A particle in a wavy disc with the harmonics 2 and 4

A hard wall follows (1.5ρ cos t, ρ sin t), with ρ = 1 + 0.1 cos 2t − 0.1 cos 4t. Bound the lowest eigenvalue λ of the continuum −∇² inside.

Bounds, including those on the sums u and v, are rounded outwards (lower ones down, upper ones up). Percentages come from the printed bounds.

The area is 1.515π, so Faber–Krahn gives λ ≥ 3.817. In polar coordinates, these two sums solve −∇²ψ = k²ψ exactly, for k = 2.1 and 2.26:

u = J₀(2.1r) + 1.1 J₂(2.1r) cos 2θ − 1.5 J₄(2.1r) cos 4θ + 3.3 J₆(2.1r) cos 6θ
v = J₀(2.26r) + 1.1 J₂(2.26r) cos 2θ − 1.2 J₄(2.26r) cos 4θ + 3 J₆(2.26r) cos 6θ

Along the part of the wall that symmetry doesn't repeat, with each term rounded to four decimals and left out if that gives zero:

t | r, θ | u on the wall | v on the wall
0° | 1.500, 0.0° | −0.3066 + 0.5337 − 0.2289 + 0.0487 = 0.0469 | −0.3625 + 0.5177 − 0.2252 + 0.0648 = −0.0052
7.5° | 1.508, 5.0° | −0.3112 + 0.5251 − 0.2183 + 0.0433 = 0.0389 | −0.3656 + 0.5080 − 0.2146 + 0.0576 = −0.0146
15° | 1.526, 10.1° | −0.3212 + 0.4988 − 0.1828 + 0.0260 = 0.0208 | −0.3724 + 0.4796 − 0.1793 + 0.0345 = −0.0376
22.5° | 1.539, 15.4° | −0.3285 + 0.4551 − 0.1167 − 0.0026 = 0.0073 | −0.3771 + 0.4354 − 0.1143 − 0.0034 = −0.0594
30° | 1.531, 21.1° | −0.3242 + 0.3941 − 0.0245 − 0.0321 = 0.0133 | −0.3744 + 0.3782 − 0.0240 − 0.0426 = −0.0628
37.5° | 1.487, 27.1° | −0.2988 + 0.3127 + 0.0703 − 0.0444 = 0.0398 | −0.3569 + 0.3047 + 0.0693 − 0.0591 = −0.0420
45° | 1.402, 33.7° | −0.2407 + 0.2051 + 0.1318 − 0.0315 = 0.0647 | −0.3119 + 0.2050 + 0.1312 − 0.0423 = −0.0180
52.5° | 1.283, 41.0° | −0.1400 + 0.0721 + 0.1360 − 0.0086 = 0.0595 | −0.2242 + 0.0743 + 0.1372 − 0.0116 = −0.0243
60° | 1.146, 49.1° | −0.0005 − 0.0679 + 0.0933 + 0.0047 = 0.0296 | −0.0917 − 0.0719 + 0.0954 + 0.0064 = −0.0618
67.5° | 1.011, 58.1° | 0.1538 − 0.1849 + 0.0383 + 0.0055 = 0.0127 | 0.0640 − 0.2003 + 0.0396 + 0.0075 = −0.0892
75° | 0.899, 68.1° | 0.2891 − 0.2596 − 0.0017 + 0.0019 = 0.0297 | 0.2059 − 0.2857 − 0.0018 + 0.0026 = −0.0790
82.5° | 0.825, 78.8° | 0.3786 − 0.2950 − 0.0215 − 0.0007 = 0.0614 | 0.3019 − 0.3274 − 0.0226 − 0.0009 = −0.0490
90° | 0.800, 90.0° | 0.4095 − 0.3045 − 0.0270 − 0.0015 = 0.0765 | 0.3353 − 0.3389 − 0.0283 − 0.0020 = −0.0339

A fine grid with a bound on the second derivative proves u ≥ 0.0065 and v ≤ −0.0050 on the whole wall. As v(0) = 1, a nodal domain of v lies inside, so λ ≤ 2.26² = 5.1076. If u were negative somewhere inside, that nodal domain would have the level 2.1², and so by Faber–Krahn an area of at least 1.311π. For r ≤ 0.5, |Jₘ(x)| ≤ (x/2)ᵐ/m! gives u ≥ J₀(1.05) − 0.157 > 0. The remaining area 1.265π is too small. So u is positive, and by Barta λ ≥ 2.1² = 4.41. Linear programs for the coefficients, which must leave a margin for the gaps in the grid, give:

highest order | lower | upper | gap/upper | time
0 | 2.43 | 9.04 | 73% | 0.2 s
2 | 3.92 | 5.63 | 30% | 0.4 s
4 | 4.44 | 5.00 | 11% | 0.4 s
8 | 4.60 | 4.81 | 4.4% | 0.5 s
14 | 4.665 | 4.738 | 1.5% | 0.8 s
22 | 4.682 | 4.721 | 0.83% | 1.0 s
34 | 4.683 | 4.720 | 0.78% | 1.5 s

The best lower bound, 4.683, beats Faber–Krahn by 23%.